Ground state of 24 particles with the Yukawa repulsion exp(−2r)/r in a 2D Mexican-hat trap

24 identical classical particles move in 2 dimensions, each with the energy U = ρ⁴/4 − ρ²/2 at distance ρ from the centre. Each of the 276 pairs adds v = exp(−2r)/r, with r the straight-line distance. Enclose the lowest energy E₀ over all configurations.

Bounds are rounded outwards (lower ones down, upper ones up). Gaps come from the printed bounds.

The tangent in r² at r = 1.79 gives v ≥ 0.051235 − 0.011131r² (rounded outwards). As Σ_pairs r² ≤ 24 Σρ², each particle is left with U − 0.267144ρ² ≥ −0.58851, and E₀ ≥ 0.01. A regular 24-gon at ρ = 1.54 has the distances 0.402, 0.797, 1.179, 1.54, 1.875, 2.178, 2.444, 2.667, 2.846, 2.975, 3.054, 3.08. Unrounded, they give v = 1.11, 0.255, 0.0803, 0.0298, 0.0125, 0.00589, 0.00309, 0.00181, 0.00119, 0.000876, 0.000729, 0.000686, with U = 0.2203, so E₀ ≤ 41.4.

The best of 600 numerical descents (one mirror line), with its particles grouped by ρ, and with distances and energies from the unrounded positions:
particles | ρ | azimuths φ (°) | nearest r | ΣU | Σv within
1 | 0.001 | 24 | 0.903 | −6×10⁻⁷ | 0
8 | 0.9 to 0.91 | 24 69 115 160 204 248 293 338 | 0.69 to 0.7 | −1.937 | 3.581
15 | 1.56 to 1.62 | 0 24 48 72 95 120 143 168 192 216 240 264 288 312 336 | 0.66 | 5.221 | 7.120
Pairs between rows add 1.438 (1 with 2), 0.388 (1 with 3), 8.379 (2 with 3). The total, verified and rounded up, gives E₀ ≤ 24.190.

Let K(x, x′) = Σ_m K_m(ρ, ρ′) cos m(φ − φ′). If each K_m is a positive semidefinite form in a few functions of ρ, then Σ_ij K, with i = j included, is a sum of squares. Subtracting it and sharing the one-body terms among the pairs gives E₀ ≥ 276 min [v − 2K(x, x′) + W(x) + W(x′)] with W = [U − K(x, x)]/23. With functions adapted to the trial configuration above, a semidefinite program picks K at sampled positions, and the minimum is then bounded rigorously on small cells, and far out by the growth of U. Its dual, the relaxed optimum, is a pair distribution that no configuration need have. The table gives its (uncertified) particle count and mean ρ in zones cut midway between the rows above. Gaps are relative to 24a|v′(a)| = 22.5, with a = 0.661 the median nearest distance.
functions for m = 0, 1, … | relaxed optimum | lower bound | gap | seconds
3 2 2 1 1 | 1.32 at 0.15, 2.11 at 0.75, 20.57 at 1.43 | 14.53 | 43% | 4.8
4 3 2 2 2 1 1 1 | 0.25 at 0.19, 3.7 at 0.55, 20.05 at 1.44 | 19.46 | 21% | 5.6
6 4 4 3 3 3 2 2 1 1 1 1 | 0.9 at 0.22, 7.45 at 0.87, 15.65 at 1.58 | 23.304 | 3.9% | 8.8
8 6 6 5 5 5 4 4 3 3 2 2 2 1 1 1 1 | 1.48 at 0.25, 8.02 at 0.94, 14.5 at 1.6 | 24.099 | 0.40% | 18
10 9 8 8 7 7 6 6 6 5 5 4 4 3 3 3 2 2 2 2 1 1 1 | 1.24 at 0.14, 8.06 at 0.93, 14.7 at 1.6 | 24.138 | 0.23% | 37

A harmonic costs nothing on a thin ring where its own sum vanishes. On the trial's largest row, the unrounded angles give Σ_ij cos m(φ − φ′) = 0.003, 4×10⁻⁶, 0, 0, 7×10⁻⁷, 0.0002, 0.02, 0.03, 0.0002, 2×10⁻⁷, 3×10⁻⁹, 6×10⁻⁷, 0.0009, 0.53 for m = 1 to 14. Most of the best kernel's gap of 0.052 is lost in passing from sampled positions to whole cells.

The number n of particles with ρ < 0.4375 is 1 in the trial and 1.24 in the best kernel's relaxed optimum. Once n is fixed, pairs with two, one or no particles there can have separate minima. For n = 1 a new kernel gives 23 × 0.087186 + 253 × 0.087479 ≥ 24.137. One more kernel is made for n = 0 and one for n = 2 to 24 together (153 s in all), and each n takes the best bound from any kernel, the earlier ones included:
n | E, at least
0 | 24.209
1 | 24.138
2 | 24.160
3 | 24.253
4 to 24 | 24.349
Bounds above 24.190 rule out all but n = 1 and 2 for a ground state. In all, 24.138 ≤ E₀ ≤ 24.190, a gap of 0.23% against the tangent's 107%.